Ground state of 8 particles with the inverse-cube repulsion 1/r³ on a sphere under gravity

8 identical classical particles lie on the sphere ρ² + z² = 1, each with the energy U = 2(1 + z) (ρ is the distance from the z axis). Each of the 28 pairs adds v = 1/r³, with r the straight-line distance. Enclose the lowest energy E₀ over all configurations.

Bounds are rounded outwards (lower ones down, upper ones up). Gaps come from the printed bounds, and shares of the gap are rounded so that they add up.

The tangent in r² at r = 1.51 gives v ≥ 0.72612 − 0.19108r² (rounded outwards). All points lie in a ball of squared radius 1, so Σ_pairs r² ≤ 64, while U ≥ 0, and E₀ ≥ 8.1.

The best of 600 numerical descents (point group C2v), with its particles grouped by place on the meridian, and with distances and energies from the unrounded positions:
particles | ρ | z | azimuths φ (°) | nearest r | ΣU | Σv within
4 | 0.968 | 0.25 | 0 99 180 279 | 1.133 | 10.0018 | 1.9009
2 | 0.803 | −0.596 | 49 229 | 1.036 | 1.6155 | 0.2415
2 | 0.629 | −0.777 | 139 319 | 1.036 | 0.8912 | 0.5017
Pairs between rows add 3.4114 (1 with 2), 2.9187 (1 with 3), 3.5969 (2 with 3). The total, verified and rounded up, gives E₀ ≤ 25.080.

Let K(x, x′) = Σ_m K_m(s, s′) cos m(φ − φ′), s being the place on the meridian. If each K_m is a positive semidefinite form in a few functions of s, then Σ_ij K, with i = j included, is a sum of squares. Subtracting it and sharing the one-body terms among the pairs gives E₀ ≥ 28 min [v − 2K(x, x′) + W(x) + W(x′)] with W = [U − K(x, x)]/7. With functions adapted to the trial configuration above, a semidefinite program picks K at sampled positions, and the minimum is then bounded rigorously on small cells that cover all positions. Its dual, the relaxed optimum, is a pair distribution that no configuration need have. The table gives its (uncertified) particle count and mean z in zones cut midway between the rows above. Gaps are relative to 8a|v′(a)| = 19.1, with a = 1.08 the median nearest distance.
functions for m = 0, 1, … | relaxed optimum | lower bound | gap | seconds
3 2 | 0.01 at 0.38, 7.98 at −0.41, 0.01 at −0.88 | 20.11 | 26% | 5.7
5 2 1 | 1.85 at 0.47, 5.97 at −0.56, 0.18 at −0.85 | 23.03 | 11% | 7.4
6 3 3 2 1 | 3.49 at 0.23, 2.46 at −0.39, 2.05 at −0.85 | 24.682 | 2.1% | 8.2
8 6 4 3 3 2 1 | 4.29 at 0.19, 1.34 at −0.52, 2.37 at −0.79 | 24.992 | 0.46% | 8.9
11 8 7 6 5 4 3 3 1 1 | 4.17 at 0.2, 1.42 at −0.45, 2.41 at −0.8 | 25.021 | 0.31% | 9.7

A harmonic costs nothing on a thin ring where its own sum vanishes. On the trial's largest row, the unrounded angles give Σ_ij cos m(φ − φ′) = 0, 0.36, 0, 14.6, 0, 3.03, 0, 10.9, 0 for m = 1 to 9. Of the best kernel's gap of 0.059 (with shares from unrounded values), 39% is the trial's Σ_ij K, led by m = 4 (13%), m = 0 (13%) and m = 2 (11%). Passing from sampled positions to whole cells loses 10%, and the rest is pairs above the minimum.

The number n of particles with z > cos(9π/16) ≈ −0.195 is 4 in the trial and 4.17 in the best kernel's relaxed optimum. Once n is fixed, pairs with two, one or no particles there can have separate minima. For n = 4 a new kernel gives 6 × 0.89379 + 16 × 0.893675 + 6 × 0.893668 ≥ 25.023. One more kernel is made for n = 0 to 3 together and one for n = 5 to 8 together (26 s in all), and each n takes the best bound from any kernel, the earlier ones included:
n | E, at least
0 | 25.058
1 | 25.048
2 | 25.037
3 | 25.026
4 | 25.023
5 | 25.025
6 | 25.046
7 | 25.064
8 | 25.078
No value of n is ruled out. In all, 25.023 ≤ E₀ ≤ 25.080, a gap of 0.30% against the tangent's 89%.